Two coupled potential curves

(a) A particle on the line with two internal states has H = −d²/dx² + [[V₁, C], [C, V₂]] (ħ²/2m = 1), with V₁ = x² + 2x, V₂ = 4x² − 2x + 2 and C = 2. Enclose its lowest energy E₀.
(b) As in (a), with V₂ = 4x² − 4x + 2.
(c) As in (a), with V₂ = 4x² − 6x + 2.

Bounds are rounded outwards (lower ones down, upper ones up). Gaps and percentages come from the rounded numbers as printed.

(a) Each channel obeys −d²/dx² ≥ W′ − W² with a W of its own. So with Uᵢ = Vᵢ + Wᵢ′ − Wᵢ², H ≥ E if U₁ > E and (U₁ − E)(U₂ − E) ≥ C² everywhere.

The uncoupled oscillators' W₁ = x + 1 and W₂ = 2x − 1/2 give the constants 0 and 15/4, so E₀ ≥ 15/8 − √((15/8)² + 4) = 15/8 − √481/8 > −0.867.

Take W₁ = W₂ = 4x/5 + 1/2, and E = −3/4. Then
  U₁ − E = 9x²/25 + 6x/5 + 13/10 = (9/25)(x + 5/3)² + 3/10
  U₂ − E = 84x²/25 − 14x/5 + 33/10
  (U₁ − E)(U₂ − E) − C² = 756x⁴/625 + 378x³/125 + 549x²/250 + 8x/25 + 29/100 = (756/625)x²(x + 5/4)² + (153/500)(x + 80/153)² + 3157/15300
so E₀ ≥ −3/4 = −0.75.

Upper bound. Put exp(−a(x − bᵢ)²/2) in channel i, with overlap exp(−a(b₁ − b₂)²/4). For a = 1, b₁ = −3/4 and b₂ = −1/8, the channels' energies are 1/2 + 1/2 − 15/16 = 1/16 and 1/2 + 2 + 37/16 = 77/16, and their coupling is 2e^(−25/256). So E₀ ≤ 39/16 − √((19/8)² + 4e^(−25/128)) < −0.550.

So −0.750 ≤ E₀ ≤ −0.550, a gap of 22% of the height above the lower adiabatic curve's minimum (0.923). Numerically (uncertified) E₀ ≈ −0.5713. On the same scale the lower bounds −0.867 and −0.750 miss it by 32% and 19%, and the upper by 2.3%.

(b) The uncoupled oscillators' W₁ = x + 1 and W₂ = 2x − 1 give the constants 0 and 3, so E₀ ≥ 3/2 − √((3/2)² + 4) = −1.

Take W₁ = W₂ = 2x/3 + 1/3, and E = −5/6. Then
  U₁ − E = 5x²/9 + 14x/9 + 25/18 = (5/9)(x + 7/5)² + 3/10
  U₂ − E = 32x²/9 − 40x/9 + 61/18
  (U₁ − E)(U₂ − E) − C² = 160x⁴/81 + 248x³/81 − 5x²/54 − 73x/81 + 229/324 = (160/81)(x² + 31x/40 − 1/3)² + (29/3969)(x + 49/6)² + 1819x²/59535
so E₀ ≥ −5/6 > −0.834.

Take W₁ = 9x/10 + 7/10 and W₂ = 8x/5 − 1/5, and E = −61/100. Then
  U₁ − E = 19x²/100 + 37x/50 + 51/50 = (19/100)(x + 37/19)² + 569/1900
  U₂ − E = 36x²/25 − 84x/25 + 417/100
  (U₁ − E)(U₂ − E) − C² = 171x⁴/625 + 267x³/625 − 2253x²/10000 − 1707x/5000 + 1267/5000 = (171/625)(x² + 89x/114 − 3/4)² + (697/38000)(x − 399/697)² + 32581/348500
so E₀ ≥ −61/100 = −0.61.

For a = 1, b₁ = −3/4 and b₂ = 0, the channels' energies are 1/2 + 1/2 − 15/16 = 1/16 and 1/2 + 2 + 2 = 9/2, and their coupling is 2e^(−9/64). So E₀ ≤ 73/32 − √((71/32)² + 4e^(−9/32)) < −0.536.

So −0.610 ≤ E₀ ≤ −0.536, a gap of 8.7% of the height above the lower adiabatic curve's minimum (0.847). Numerically (uncertified) E₀ ≈ −0.5531. On the same scale the lower bounds −1.000, −0.834 and −0.610 miss it by 53%, 33% and 6.7%, and the upper by 2.0%.

(c) The uncoupled oscillators' W₁ = x + 1 and W₂ = 2x − 3/2 give the constants 0 and 7/4, so E₀ ≥ 7/8 − √((7/8)² + 4) = 7/8 − √305/8 > −1.309.

Take W₁ = W₂ = x/2, and E = −5/4. Then
  U₁ − E = 3x²/4 + 2x + 7/4 = (3/4)(x + 4/3)² + 5/12
  U₂ − E = 15x²/4 − 6x + 15/4
  (U₁ − E)(U₂ − E) − C² = 45x⁴/16 + 3x³ − 21x²/8 − 3x + 41/16 = (x − 2/3)²[(45/16)(x + 6/5)² + 33/40] + (1/4)(x + 1)² + 7/48
so E₀ ≥ −5/4 = −1.25.

Take W₁ = 4x/5 + 3/5 and W₂ = 8x/5 − 4/5, and E = −18/25. Then
  U₁ − E = 9x²/25 + 26x/25 + 29/25 = (9/25)(x + 13/9)² + 92/225
  U₂ − E = 36x²/25 − 86x/25 + 92/25
  (U₁ − E)(U₂ − E) − C² = 324x⁴/625 + 162x³/625 − 364x²/625 − 102x/625 + 168/625 = (324/625)(x² + x/4 − 2/3)² + (3/5000)(x + 8)² + 379x²/5000
so E₀ ≥ −18/25 = −0.72.

For a = 1, b₁ = −2/3 and b₂ = 1/3, the channels' energies are 1/2 + 1/2 − 8/9 = 1/9 and 1/2 + 2 + 4/9 = 53/18, and their coupling is 2e^(−1/4). So E₀ ≤ 55/36 − √((17/12)² + 4e^(−1/2)) < −0.577.

So −0.720 ≤ E₀ ≤ −0.577, a gap of 16% of the height above the lower adiabatic curve's minimum (0.868). Numerically (uncertified) E₀ ≈ −0.6109. On the same scale the lower bounds −1.309, −1.250 and −0.720 miss it by 80%, 74% and 13%, and the upper by 3.9%.